Order of two Bloch levels at W in a face-centred cubic lattice with space group Fm3̄m

A particle in the infinite continuum has H = −∇² + V, with

V = −0.5 C₁ + 0.2 C₂
C₁ = cos x cos y cos z
C₂ = cos 2x + cos 2y + cos 2z

Lengths are in units of a/2π and energies of (2πħ/a)²/2m, for a cube of side a. Reciprocal vectors G = (h, j, l) have integer entries that are all even or all odd, and |G|² = h² + j² + l².

At Bloch vectors ±k, with k = (1, 1/2, 0), sector A is even under (x, y, z) → (−x, y, z) and (x, −y, z), and odd under (x, y, −z). Sector B is even under (−x, y, z), and odd under (−z, y, −x) and (x, −y, z). Bound their lowest levels, E_A and E_B, and Δ = E_B − E_A.

Bounds are rounded outwards (lower ones down, upper ones up). Percentages, and bounds on Δ for this V, come from the printed numbers.

Term by term V ≥ −(0.5×1 + 0.2×3) = −1.1, and subdividing the cell proves V ≥ v = −0.601.

Sector A has symmetrized waves of kinetic energy 1.25, 3.25, 5.25, …, of which eleven are needed.

function | kinetic energy t | mean square
f₁ = cos(y/2) sin z | 1.25 | 1/4
f₂ = cos(3y/2) sin z | 3.25 | 1/4
f₃ = cos 2x cos(y/2) sin z | 5.25 | 1/8
f₄ = cos x cos(y/2) sin 2z | 5.25 | 1/8
f₅ = cos 2x cos(3y/2) sin z | 7.25 | 1/8
f₆ = cos x cos(3y/2) sin 2z | 7.25 | 1/8
f₇ = cos(5y/2) sin z | 7.25 | 1/4
f₈ = cos(y/2) sin 3z | 9.25 | 1/4
f₉ = cos x cos(5y/2) sin 2z | 11.25 | 1/8
f₁₀ = cos(3y/2) sin 3z | 11.25 | 1/4
f₁₁ = cos(7y/2) sin z | 13.25 | 1/4

C₁f₁ = (1/4) f₄ + (1/4) f₆
C₂f₁ = −(1/2) f₁ + (1/2) f₂ + f₃ + (1/2) f₇ + (1/2) f₈
Vf₁ = −0.1 f₁ + 0.1 f₂ + 0.2 f₃ − 0.125 f₄ − 0.125 f₆ + 0.1 f₇ + 0.1 f₈
C₁f₂ = (1/4) f₄ + (1/4) f₉
C₂f₂ = (1/2) f₁ − (1/2) f₂ + f₅ + (1/2) f₁₀ + (1/2) f₁₁
Vf₂ = 0.1 f₁ − 0.1 f₂ − 0.125 f₄ + 0.2 f₅ − 0.125 f₉ + 0.1 f₁₀ + 0.1 f₁₁

So f₁ has energy θ = 1.25 − 0.1 = 1.15, and squared couplings (after normalization) w₂ = 0.1² = 0.01, w₃ = 0.2²/2 = 0.02, w₄ = 0.125²/2 = 0.0078125, w₆ = 0.125²/2 = 0.0078125, w₇ = 0.1² = 0.01 and w₈ = 0.1² = 0.01. Orthogonal to f₁ and f₂, H ≥ t + v ≥ 5.25 − 0.601 = 4.649. So E = 1.1327 is a lower bound if the Schur complement of H − E on f₁ and f₂ is nonnegative. Each other function lowers that by at most the product of its couplings over t + v − E, which leaves 1/4 × [[a, b], [b, c]], with
a = 0.0173 − 0.0278125/3.5163 − 0.0178125/5.5163 − 0.01/7.5163 ≥ 0.00483
c = 2.0173 − 0.0078125/3.5163 − 0.02/5.5163 − 0.0178125/9.5163 − 0.01/11.5163 ≥ 2.00871
|b| = |0.1 − 0.0078125/3.5163| ≤ 0.09778
As a > 0 and ac ≥ b², E_A ≥ 1.1327. From above, f₁ + u f₂ has energy (1.15 + 0.2 u + 3.15 u²)/(1 + u²), and u = −0.05 gives E_A ≤ 1.1451.

Sector B starts at t = 1.25, 3.25, 5.25, …, of which eleven are needed.

function | t | mean square
g₁ = cos x sin(y/2) − sin(y/2) cos z | 1.25 | 1/2
g₂ = cos x sin(3y/2) − sin(3y/2) cos z | 3.25 | 1/2
g₃ = cos 2x sin(y/2) cos z − cos x sin(y/2) cos 2z | 5.25 | 1/4
g₄ = cos 2x sin(3y/2) cos z − cos x sin(3y/2) cos 2z | 7.25 | 1/4
g₅ = cos x sin(5y/2) − sin(5y/2) cos z | 7.25 | 1/2
g₆ = cos 3x sin(y/2) − sin(y/2) cos 3z | 9.25 | 1/2
g₇ = cos 2x sin(5y/2) cos z − cos x sin(5y/2) cos 2z | 11.25 | 1/4
g₈ = cos x sin(7y/2) − sin(7y/2) cos z | 13.25 | 1/2
g₉ = cos 3x sin(5y/2) − sin(5y/2) cos 3z | 15.25 | 1/2
g₁₀ = cos 2x sin(7y/2) cos z − cos x sin(7y/2) cos 2z | 17.25 | 1/4
g₁₁ = cos x sin(9y/2) − sin(9y/2) cos z | 21.25 | 1/2

C₁g₁ = (1/4) g₁ − (1/4) g₂ − (1/4) g₃ + (1/4) g₄
C₂g₁ = (1/2) g₁ − (1/2) g₂ − g₃ + (1/2) g₅ + (1/2) g₆
Vg₁ = −0.025 g₁ + 0.025 g₂ − 0.075 g₃ − 0.125 g₄ + 0.1 g₅ + 0.1 g₆
C₁g₅ = −(1/4) g₂ + (1/4) g₄ − (1/4) g₈ + (1/4) g₁₀
C₂g₅ = (1/2) g₁ + (1/2) g₅ − g₇ + (1/2) g₉ + (1/2) g₁₁
Vg₅ = 0.1 g₁ + 0.125 g₂ − 0.125 g₄ + 0.1 g₅ − 0.2 g₇ + 0.125 g₈ + 0.1 g₉ − 0.125 g₁₀ + 0.1 g₁₁

Here θ = 1.25 − 0.025 = 1.225, and w₂ = 0.025² = 0.000625, w₃ = 0.075²/2 = 0.0028125, w₄ = 0.125²/2 = 0.0078125, w₅ = 0.1² = 0.01 and w₆ = 0.1² = 0.01. Keeping g₁ and g₅, with E = 1.2194 below 3.25 − 0.601:
a = 0.0056 − 0.000625/1.4296 − 0.0028125/3.4296 − 0.0078125/5.4296 − 0.01/7.4296 ≥ 0.00155
c = 6.1306 − 0.015625/1.4296 − 0.0078125/5.4296 − 0.02/9.4296 − 0.015625/11.4296 − 0.01/13.4296 − 0.0078125/15.4296 − 0.01/19.4296 ≥ 6.11297
|b| = |0.1 − 0.003125/1.4296 − 0.0078125/5.4296| ≤ 0.09638
As a > 0 and ac ≥ b², E_B ≥ 1.2194. From above, g₁ + u g₅ has energy (1.225 + 0.2 u + 7.35 u²)/(1 + u²), and u = −0.016 gives E_B ≤ 1.2234.

So far 0.0743 ≤ Δ ≤ 0.0907, which already puts A lower. Now let P project on a sector's n functions of least kinetic energy, listed above or not. Ritz's upper bound ignores the rest. Schur's lower bound keeps the couplings to them, but lowers V to −0.601 among them. Aronszajn's lowers W = V + 0.601 ≥ 0 to WP(PWP)⁻¹PW, and also bounds the second level, which Temple's inequality needs.

sector | n | Ritz (upper) | Schur | Aronszajn | Temple | (upper − best lower)/splitting | time
A | 1 | 1.150 | 1.130 | 1.131 | 1.106 | 22% | 4 ms
A | 4 | 1.1385 | 1.1340 | 1.1340 | 1.1249 | 5.3% | 5 ms
A | 11 | 1.134504 | 1.134491 | 1.134491 | 1.134425 | 0.015% | 5 ms
A | 25 | 1.13449195 | 1.13449174 | 1.13449174 | 1.13448988 | 0.00025% | 7 ms
B | 1 | 1.2250 | 1.2191 | 1.2191 | 1.2030 | 6.9% | 5 ms
B | 3 | 1.2241 | 1.2194 | 1.2195 | 1.2109 | 5.4% | 5 ms
B | 8 | 1.2199988 | 1.2199944 | 1.2199944 | 1.2199713 | 0.0051% | 4 ms
B | 18 | 1.21999476 | 1.21999469 | 1.21999469 | 1.21999402 | 8.2×10⁻⁵% | 4 ms

Hence 0.08550274 ≤ Δ ≤ 0.08550302, and A is lower. Among all the levels at this k (uncertified), E_A is shared by bands 1 and 2 and E_B is band 3.

First-order perturbation theory gives Δ = 0.075. Second order gives 1.15 − 0.01/2 − 0.0278125/4 − 0.0178125/6 − 0.01/8 ≈ 1.133828 for A, which is provably too low, by about 0.78% of |Δ|. For B it gives 1.225 − 0.000625/2 − 0.0028125/4 − 0.0178125/6 − 0.01/8 ≈ 1.219766, which is provably too low, by about 0.27% of |Δ|.

With λV in place of V, the two unrounded second-order sums predict Δ ≈ 0.075 λ + 0.01094 λ².

λ | predicted | certified Δ
−1 | −0.0641 | [−0.0637, −0.0636]
0.25 | 0.0194 | [0.0194, 0.0195]
0.5 | 0.0402 | [0.0401, 0.0402]
1 | 0.0859 | [0.0855, 0.0856]
2 | 0.194 | [0.190, 0.191]
4 | 0.475 | [0.449, 0.450]